Two electrons in an oblate quantum dot

Two electrons in a trap with frequencies 1, 1 and 1.8 have the relative Hamiltonian H = p² + ¼[x² + y² + 3.24z²] + λ/r on ℝ³, in oscillator units, with λ = 20. E₁ ≤ E₂ ≤ … are its singlet levels that are even in z, with angular momentum 0 about that axis.

Bounds, including ρ, are rounded outwards (lower ones down, upper ones up). Gaps come from the printed numbers.

At λ = 0, the levels 1.8(i + ½) + (j + 1), with i even and j = 0, 2, …, begin with 1.9 at (0, 0), 3.9 at (0, 2), 5.5 at (2, 0), 5.9 at (0, 4), 7.5 at (2, 2), 7.9 at (0, 6), 9.1 at (4, 0), 9.5 at (2, 4), 9.9 at (0, 8), 11.1 at (4, 2) and 11.5 at (2, 6). The tangent 20/r ≥ 30/3.46 − 10r²/3.46³ takes 0.96568 off each squared trap frequency, leaving modes 1.5081 and 0.1853. So E₁ ≥ 9.609 from 8.6705 + 0.5 × 1.5081 + 1 × 0.1853 and E₂ ≥ 9.980 from 8.6705 + 0.5 × 1.5081 + 3 × 0.1853.

Trial functions are rᵏ Y(l, m = 0) exp(−0.325r²), with θ the angle from the z axis and |l| ≤ k ≤ D. H sends rᵏ to [l(l + 1) − k(k + 1)]rᵏ⁻² + λrᵏ⁻¹ + (1.3k + 1.95)rᵏ + (−0.1725 + 0.56 cos²θ)rᵏ⁺², and between l = 0, 2 and 4, cos²θ has diagonal 1/3, 11/21, 39/77 and couplings √(4/45) and √(16/245).

Levels rise with λ, and if Eₙ₊₁ ≥ ρ, a state with mean η < ρ and variance σ² proves Eₙ ≥ η − σ²/(ρ − η). So start from E₁₁ ≥ 11.5, and raise λ while the Ritz value of E₁₀ (D = 28) stays under that.
λ | Ritz values just below η | η − σ²/(ρ − η) | from here on
0.5 | 8.14, 9.34, 9.69, 10.12 | 11.2934 − (1.6×10⁻¹²)/(11.5 − 11.2934) | E₁₀ ≥ 11.293
3 | 8.74, 9.32, 10.43, 10.66 | 11.2178 − (6.0×10⁻¹¹)/(11.293 − 11.2178) | E₉ ≥ 11.217
4 | 7.98, 9.12, 9.77, 10.80 | 11.0491 − (3.9×10⁻¹²)/(11.217 − 11.0491) | E₈ ≥ 11.049
4.5 | 7.68, 8.22, 9.30, 9.99 | 10.9730 − (1.1×10⁻¹²)/(11.049 − 10.9730) | E₇ ≥ 10.972
6.5 | 7.29, 8.52, 9.10, 10.03 | 10.8392 − (6.6×10⁻¹²)/(10.972 − 10.8392) | E₆ ≥ 10.839
8.5 | 6.52, 8.13, 9.31, 9.91 | 10.7439 − (6.0×10⁻¹³)/(10.839 − 10.7439) | E₅ ≥ 10.743
10.5 | 7.28, 8.90, 10.07 | 10.6644 − (7.6×10⁻¹³)/(10.743 − 10.6644) | E₄ ≥ 10.664
12 | 7.82, 9.45 | 10.6175 − (9.9×10⁻¹⁴)/(10.664 − 10.6175) | E₃ ≥ 10.617
15 | 8.82 | 10.4787 − (8.8×10⁻¹⁴)/(10.617 − 10.4787) | E₂ ≥ 10.478

At λ = 20, take ρ = 10.478. The same inequality, Temple's, now bounds E₁ from the unrounded η and σ². E₁'s gap is relative to its Coulomb shift 8.46.
D | functions | E₁ | σ² for E₁ | gap | time
4 | 9 | ≤ 10.646 | 2.4 | – | 10 ms
6 | 16 | [5.09, 10.41] | 0.40 | 63% | 10 ms
8 | 25 | [9.96, 10.37] | 0.044 | 4.8% | 20 ms
12 | 49 | [10.3600, 10.3621] | 0.00023 | 0.025% | 30 ms
16 | 81 | [10.3620223, 10.3620288] | 7.3×10⁻⁷ | 7.7×10⁻⁵% | 40 ms
24 | 169 | [10.362028671, 10.362028672] | 3.1×10⁻¹² | 1.2×10⁻⁸% | 0.12 s
Neither 3.9 nor 9.980 could have served as Temple's ρ for E₁. E₁'s trial state has weights 0.5810, 0.3358, 0.0727, 0.0095, 0.0009 in l = 0, 2, 4, 6, 8, and under 0.0001 in each other l.